Exactly solvable pieces for the SU(3) Heisenberg model on the kagome lattice with bonds across the hexagons, J = (1, 1/2)

SU(3) spins, each with three colours, sit on the infinite kagome lattice with bonds across the hexagons. Its 2D cell has three sites (A1 to A3), and A2(0,1) is A2 shifted by (0,1) cells. Each cell's nine bonds form two symmetry classes:
class 1, J₁ = 1: A1–A2, A1–A2(0,1), A1–A3, A1–A3(−1,1), A2–A3, A2–A3(−1,0) (making a connected net)
class 2, J₂ = 1/2: A1–A1(1,0), A2–A2(1,−1), A3–A3(0,1) (diameters of the hexagons, making chains)
H = Σ J Pᵢⱼ counts each bond once, and Pᵢⱼ swaps two sites' colours. Bound the ground-state energy per site, e.

Let pₖ be the mean of ⟨P⟩ over class k. The classes have 2 and 1 bonds per site, so e = 2p₁ + (1/2)p₂. An operator inequality on a small piece, averaged over its symmetry copies, constrains p₁ and p₂ in any state. Minimizing e under such constraints gives a lower bound. A piece's sites are numbered as listed. The sum C of all swaps within a set equals Σ (column − row) over the boxes of its Young diagram, which has at most three rows, and subsets' diagrams combine by the Littlewood–Richardson rule. Diagrams are given by row lengths, in the order of the C terms.

Single bonds allow −1 ≤ p₁, p₂ ≤ 1, so e ≥ −5/2, with the optimum p = (−1, −1).

Stars.
(a) On the four-arm star {A1, A2, A3, A2(0,1), A3(−1,1)}, P₁₂+P₁₃+P₁₄+P₁₅ = C(1…5) − C(2…5) has minimum −2, at [2,2,1] [2,2] (C = −2, 0) and [3,1,1] [3,1] (C = 0, 2), and next −1, at [4,1] [4] (C = 5, 6). Its four bonds of class 1 give 4p₁ ≥ −2, which the last optimum's −4 violates.
(b) On the six-arm star {A1, A2, A3, A1(1,0), A1(−1,0), A2(0,1), A3(−1,1)}, P₁₂+P₁₃+P₁₄+P₁₅+P₁₆+P₁₇ = C(1…7) − C(2…7) has minimum −2, at [3,3,1] [3,3] (C = 1, 3), [4,2,1] [4,2] (C = 3, 5) and [5,1,1] [5,1] (C = 7, 9), and next −1. Its bonds 1–2, 1–3, 1–6, 1–7 (class 1) and 1–4, 1–5 (class 2) give 4p₁ + 2p₂ ≥ −2, which the last optimum's −6 violates.
By (a) and (b), e = (1/4)(4p₁) + (1/4)(4p₁ + 2p₂) ≥ −1/2 − 1/2 = −1, now at p = (−1/2, 0).

Simplices gain nothing, as p = (−1/2, 0) still satisfies the one inequality kept for these pieces: 3p₁ ≥ −3, from equal weights on the triangle {A1, A2, A3}.

Complete multipartite pieces.
(c) On the square {A1, A2(1,0), A3, A1(1,0)} (opposite corners first), P₁₃+P₁₄+P₂₃+P₂₄ = C(1…4) − C(3,4) − C(1,2) has minimum −2, at [2,1,1] [2] [1,1] (C = −2, 1, −1) and [2,2] [2] [2] (C = 0, 1, 1), up to swapping like groups of sites, and next 0, for example at [2,1,1] [1,1] [1,1] (C = −2, −1, −1). Its bonds 1–3, 2–3, 2–4 (class 1) and 1–4 (class 2) give 3p₁ + p₂ ≥ −2, which the last optimum's −3/2 satisfies.
They gain nothing, as p = (−1/2, 0) still satisfies all 3 inequalities kept for these pieces. The others are 2p₁ + 2p₂ ≥ −2, from equal weights on the square {A1, A2(1,0), A1(1,0), A2(0,1)} (opposite corners first); and 6p₁ + 3p₂ ≥ −3, from equal weights on the complete bipartite graph of 3 + 3 sites {A1, A2(1,0), A3(0,1), A3, A1(1,0), A2(0,1)}.

Pieces with weighted inner bonds gain nothing, as p = (−1/2, 0) still satisfies all 5 inequalities kept for these pieces, which aren't listed here.

Trial states give upper bounds.
A group of n sites, antisymmetrized in n colours, has P = −1 inside. Between groups of n and m sites with s colours in common, ⟨P⟩ = s/(nm).
Colour {A1, A2, A3} with 1,2,3, and repeat in every cell. Then p₁ = (3 × (−1) + 3 × 1/3)/6 = −1/3 and p₂ = 1/3, so e ≤ −1/2 = −0.5.
Random colours have e = 5/6, and the trial state gains 4/3 on that.

Each row keeps the pieces above it, except in the last column. Gaps run from the exact fractions above to the −1/2 of the trial state, relative to that gain.
pieces added | inequalities kept for these pieces (the strongest for each left side) | e ≥ | gap | e ≥ from these and single bonds
single bonds | 4 | −2.5000 | 150% | −2.5000
stars | 6 | −1.0000 | 38% | −1.0000
simplices | 1 | −1.0000 | 38% | −2.5000
complete multipartite pieces | 3 | −1.0000 | 38% | −1.5000
pieces with weighted inner bonds | 5 | −1.0000 | 38% | −2.5000
The last column also rests on:
  for complete multipartite pieces, e = (1/2)p₁ + (1/2)(3p₁ + p₂) ≥ −1/2 − 1 = −3/2
Of the inequalities kept in all rows together, nine aren't printed above, as no bound in the table needs them.

So −1.0000 ≤ e ≤ −0.5000. The trial state leaves slack 2/3 in (a) and 4/3 in (b). Multiplied by 1/4 and 1/4, that is 33% and 67% of the gap of 1/2. With e ≤ −1/2, single bonds and the lettered inequalities force −0.500 ≤ p₁ ≤ 0.000.

Varying J₂ alone needs no new inequality. The bound is then a broken line:
J₂ | optimal p | e ≥
0 to 1 | (−1/2, 0) | −1
1 to 2 | (0, −1) | −J₂